The magnetization curve of the spin-½ Heisenberg chain of linked isosceles triangles

Each cell n ∈ ℤ has spins aₙ, bₙ and cₙ of length ½ (ħ = 1), and

H = H₀ − h Sᶻ_total, with H₀ = Σₙ [aₙ·bₙ + bₙ·cₙ + 2 aₙ·cₙ + 0.25 cₙ·aₙ₊₁].

Bound M, the ground state's Sᶻ per cell, for h ≥ 0.

Bounds on energies, M and h are rounded outwards (lower ones down, upper ones up). Widths come from the printed bounds.

Let e(h) be the ground-state energy per cell. At h = 2.25, the translates of

K = 0.5 a₁·b₁ + 0.5 a₂·b₂ + 0.5 b₁·c₁ + 0.5 b₂·c₂ + a₁·c₁ + a₂·c₂ + 0.25 c₁·a₂ − 1.125 aᶻ₁ − 1.125 aᶻ₂ − 1.125 bᶻ₁ − 1.125 bᶻ₂ − 1.125 cᶻ₁ − 1.125 cᶻ₂

add up to H. The lowest sectors of K begin at −1.508 for total Sᶻ = 0 (20 states), −2.6316 for 1 (15), −2.580 for 2 (6) and −2.3125 for 3 (1). So e(2.25) ≥ −2.6316.

Below, L ≤ e comes in the same way from clusters of up to ten spins, with the best added operator that cancels between translates. These are separate certificates, which are not printed, and L(2.25) = −2.62819 improves on the bound from K. A matrix-product state with ⟨H₀⟩ ≤ ε and magnetization m (both rounded safely) gives e ≤ U = ε − hm, rounded up. Reversing all spins shows that M ≥ 0 for h > 0. A ground state at h is a trial state at h′, so (h′ − h)M ≤ U(h) − L(h′), and the best h′ on each side gives the last column. A cluster certificate proves M = 1.5 for h > 2.751.

h | ε | m | U | L | proved M
0 | −1.50317 | 0.5 | −1.50317 | −1.50356 | within ±0.51
0.25 | −1.50317 | 0.5 | −1.62817 | −1.62819 | 0.4984 to 0.5001
0.5 | −1.50317 | 0.5 | −1.75317 | −1.75319 | 0.49992 to 0.50002
0.75 | −1.50317 | 0.5 | −1.87817 | −1.87819 | 0.49996 to 0.50002
1 | −1.50317 | 0.5 | −2.00317 | −2.00319 | 0.49997 to 0.50002
1.25 | −1.50317 | 0.5 | −2.12817 | −2.12819 | 0.49998 to 0.50002
1.5 | −1.50317 | 0.5 | −2.25317 | −2.25319 | 0.49998 to 0.50003
1.75 | −1.50317 | 0.5 | −2.37817 | −2.37819 | 0.49998 to 0.50004
2 | −1.50317 | 0.5 | −2.50317 | −2.50319 | 0.49998 to 0.50008
2.25 | −1.50317 | 0.5 | −2.62817 | −2.62819 | 0.49 to 0.67
2.5 | −0.5732 | 0.8863 | −2.7889 | −2.7938 | 0.64 to 1.10
2.75 | 1.06251 | 1.5 | −3.06249 | −3.06251 | 1.07 to 1.5
3 | 1.0625 | 1.5 | −3.4375 | −3.4375 | 1.5

The trial energy −1.50317 − 0.5h exceeds L(0.25) by at most 0.00002 and L(2.25) by at most 0.00002, so 0.5 − 0.00002/(h − 0.25) ≤ M ≤ 0.5 + 0.00002/(2.25 − h) in between. For 0.5625 ≤ h ≤ 1.6875, this keeps M within 0.49993 to 0.50004, where 1/2 is 1/3 of saturation. The trial state at h = 0 has, averaged over n, ⟨aᶻₙ⟩ = 0.000, ⟨bᶻₙ⟩ = 0.500, ⟨cᶻₙ⟩ = 0.000, ⟨aₙ·bₙ⟩ = −0.0002, ⟨bₙ·cₙ⟩ = −0.0002, ⟨aₙ·cₙ⟩ = −0.748 and ⟨cₙ·aₙ₊₁⟩ = −0.026.

At h = 1.25, the rows 0.25 and 2.25 give (−1.62819 + 2.12817)/1 ≤ M ≤ (−2.12817 + 2.62819)/1. That interval depends on the cluster (a run of sites in the order a₁, b₁, c₁, a₂, …) as follows.

best of up to three clusters of each length, by the sum of both L | L(0.25) | L(2.25) | M(1.25) | width, as a part of saturation | time
a₁…a₂ | −1.6322 | −2.657 | 0.495 to 0.529 | 2.3% | 0.07 s
c₁…a₃ | −1.6322 | −2.648 | 0.495 to 0.520 | 1.7% | 0.07 s
a₁…c₂ | −1.6316 | −2.6316 | 0.4965 to 0.5035 | 0.47% | 0.1 s
a₁…a₃ | −1.62837 | −2.62834 | 0.49980 to 0.50017 | 0.025% | 0.2 s
a₁…b₃ | −1.6283 | −2.62831 | 0.49987 to 0.50014 | 0.018% | 0.5 s
a₁…c₃ | −1.6283 | −2.6283 | 0.49987 to 0.50013 | 0.017% | 2 s
first table (up to 10 spins) | −1.62819 | −2.62819 | 0.49998 to 0.50002 | 0.0027% | 12 s

The rounded table can't prove an exactly flat plateau, but it limits how wide one can be. A state of magnetization M has ⟨H₀⟩ ≥ L + hM for every row of the first table. To be a ground state it must lie at or below every trial energy, which is possible only between the fields listed here for chosen values of M.

M | ⟨H₀⟩ ≥ | lowest h | highest h
0 | −1.50356 | 0 | (−1.50317 + 1.50356)/0.5 ≤ 0.01
1/2 | −1.50319 | 0 | (−0.5732 + 1.50319)/(0.8863 − 0.5) ≤ 2.41
1 | −0.2938 | (−0.2938 + 0.5732)/(1 − 0.8863) ≥ 2.45 | (1.0625 + 0.2938)/(1.5 − 1) ≤ 2.72